Is (d, d, μ⁻) bound?

With rounded mass ratios and Coulomb forces alone, (d, d, μ⁻) has masses 18, 18 and 1 and charges 1, 1 and −1. In the 3D continuum (ħ = 1),
H = p₁²/36 + p₂²/36 + p₃²/2 + 1/r₁₂ − 1/r₁₃ − 1/r₂₃.
E is the bottom of the spectrum at zero total momentum, with no exchange symmetry imposed.

Final and intermediate bounds are rounded outwards (lower ones down, upper ones up), with their coefficients rounded in the safe direction and the limit on ε down. Percentages come from the printed numbers.

1. The threshold. The atom 13 has reduced mass 18/19 and energy −9/19, so binding means E < −9/19 ≈ −0.47368.

2. One exponential. Any state's mean energy bounds E from above. Put r₁₂ = x + y, r₁₃ = x + z, r₂₃ = y + z, with volume r₁₂r₁₃r₂₃ dx dy dz. For the weight exp(−αx − βy − γz), let Π = αβγ. In units of 1/Π³, the overlap (the integral of 1) is 2(α + β + γ)(αβ + αγ + βγ) − 4Π, and the integral of 1/r₁₂ is 2α²β² + (α + β + γ)Π. By parts, ψ = e^(−F) has ⟨p²⟩ = ⟨∇²F⟩/2. Between two exponentials with exponents a, b and a′, b′ at a particle, its p² gives (a + b)(a′ + b′) − (ab′ + a′b)(1 − cos θ), with θ the angle there, and the integral of 1 − cos θ₁ is 4α²(β + γ). Take ψ = exp(−r₁₂/2 − 13r₁₃/2).
ψ² has (α, β, γ) = (14, 1, 13), Π = 182 and overlap 2·28·209 − 4·182 = 10976. 1/r₁₂ gives 2·14² + 5096 = 5488, 1/r₁₃ gives 2·182² + 5096 = 71344 and 1/r₂₃ gives 2·13² + 5096 = 5434.
Then p₁² gives (1/2)·5488 + (13/2)·71344 = 466480, p₂² gives (1/2)·5488 = 2744 and p₃² gives (13/2)·71344 = 463736. The kinetic energy is (1/36)·466480 + (1/36)·2744 + (1/2)·463736 = 244902 and the net attraction is −5488 + 71344 + 5434 = 71290.
Multiplying the exponents by λ gives ⟨H⟩ ≤ 22.3125λ² − 6.49508λ. At λ ≈ 0.1455, E ≤ −6.49508²/(4·22.3125) ≤ −0.47267. That is 0.21% above −9/19.

3. Two exponentials. Take ψ = φ + χ, with φ = exp(−r₁₂ − 9r₁₃ − 2r₂₃) and χ = exp(−r₁₂ − 2r₁₃ − 9r₂₃).
φ² has (α, β, γ) = (20, 6, 22), Π = 2640 and overlap 2·48·692 − 4·2640 = 55872. 1/r₁₂ gives 2·120² + 126720 = 155520, 1/r₁₃ gives 2·440² + 126720 = 513920 and 1/r₂₃ gives 2·132² + 126720 = 161568.
Then p₁² gives 155520 + 9·513920 = 4780800, p₂² gives 155520 + 2·161568 = 478656 and p₃² gives 9·513920 + 2·161568 = 4948416. The kinetic energy is (1/36)·4780800 + (1/36)·478656 + (1/2)·4948416 = 2620304 and the net attraction is −155520 + 513920 + 161568 = 519968.
φχ has (α, β, γ) = (13, 13, 22), Π = 3718 and overlap 2·48·741 − 4·3718 = 56264. 1/r₁₂ gives 2·169² + 178464 = 235586, 1/r₁₃ gives 2·286² + 178464 = 342056 and 1/r₂₃ gives 2·286² + 178464 = 342056. The three 1 − cos θ give 23660, 23660 and 50336.
Then p₁² gives 30·56264 − 11·23660 = 1427660, p₂² gives 30·56264 − 11·23660 = 1427660 and p₃² gives 121·56264 − 85·50336 = 2529384. The kinetic energy is (1/36)·1427660 + (1/36)·1427660 + (1/2)·2529384 = 12096058/9 and the net attraction is −235586 + 342056 + 342056 = 448526.
χ² mirrors φ², so φχ counts with the relative weight (120/169)³ ≈ 0.3580005. The sums are about 76014.54 for the norm, 3101459 for the kinetic energy and 680540.5 for the attraction.
Multiplying the exponents by λ gives ⟨H⟩ ≤ 40.8009λ² − 8.95276λ. At λ ≈ 0.1097, E ≤ −8.95276²/(4·40.8009) ≤ −0.49111.

Result: E ≤ −0.49111. The system is bound by at least 0.49111 − 9/19 ≥ 0.01742, or about 3.7% of the atom's binding energy, which step 2's state missed. A large basis gives −0.53081 (uncertified), so the proof finds about 30% of the binding.
Step 3's state has ⟨1/r₁₂⟩ ≤ 0.347, ⟨1/r₁₃⟩ ≈ 0.664 and ⟨1/r₂₃⟩ ≈ 0.664. So it stays below −9/19 while the coefficient of 1/r₁₂ is under 1 + 0.01742/0.347 ≥ 1.050. Its symmetry also makes ⟨H⟩ the same for the inverse masses 1/18 ± ε, whose threshold is −(1/2)/(19/18 − ε). Since 19/18 − (1/2)/0.49111 > 0.037, those bind for all ε ≤ 0.037.